The lowest band of a hard-walled channel in a reversing magnetic field

H = −∂²/∂x² + (−i∂/∂y − A(x))² + V(x) acts in the continuum strip, with ψ = 0 at x = 0 and ψ = 0 at x = 3. The field B = A′ is 0.5 for 0 < x < 1 and −1 for 1 < x < 3, and A(0) = 0. V is −0.5 for 0 < x < 1, and otherwise 0. Enclose E, the bottom of the spectrum.

Bounds are rounded outwards (lower ones down, upper ones up), and the parabolas' minima are rounded down. Gaps come from the printed numbers.

Here A = ½x and −x + 1.5 in turn. For ψ = e^(iky)f(x), the potential for f is (A − k)² + V, with lowest level E(k). The commutator of the two velocities gives H ≥ B + V ≥ −1. Keeping some kinetic energy, H ≥ −0.9375∂²/∂x² − 0.25B + V, a potential with steps −0.625 and 0.25 whose spectrum starts above 1.081.

From above, take f = 3x − x² on 0 < x < 3.
x | ∫f² | ∫f′² | ∫Af² | ∫A²f²
0 to 1 | 17/10 | 13/3 | 73/120 | 33/140
1 to 3 | 32/5 | 14/3 | −4/3 | 52/35
The best k is ⟨A⟩ ≈ −0.0895, with energy 1.1111 + 0.2125 − 0.0080 − 0.1049 (the last from V), so E ≤ 1.211.

A ranges from −1.5 to 0.5, and beyond those k the potential only rises. In between, E(k) − k² is a minimum of functions linear in k, so it's concave and lies above its chords. Fine step potentials bound E(k) at each node:
k | E(k) ≥ | parabola below E back to the last node (rounded) | its minimum
−1.5 | 2.906 | – | –
−0.1 | 1.176 | k² + 0.3643k + 1.2024 | 1.169 at −0.18
0 | 1.170 | k² + 0.0400k + 1.1700 | 1.169 at −0.02
0.5 | 1.388 | k² − 0.0640k + 1.1700 | 1.168 at 0.03
The weakest stretch, 0 to 0.5, gives E ≥ 1.168.

Finite elements at k = −0.012 give E ≤ 1.170644. Adding nodes where the bound is weakest, with each E(k) bounded to five places:
nodes | weakest k | lower | gap/max abs(B) | seconds
2 | −0.12 | 1.00 | 0.17 | 0.07
4 | 0.03 | 1.16968 | 9.6e-4 | 0.1
7 | −0.01 | 1.170581 | 6.3e-5 | 0.2
With 7 nodes, the parabolas stay above the unrounded upper bound outside [−0.02, 0], so any minimizing k lies there.

At k = −0.012, ⟨x⟩ ≈ 1.41, ⟨(A − k)²⟩ ≈ 0.171 and E″ ≈ 1.6, and the regions hold 0.2419 and 0.7581 of the state (uncertified).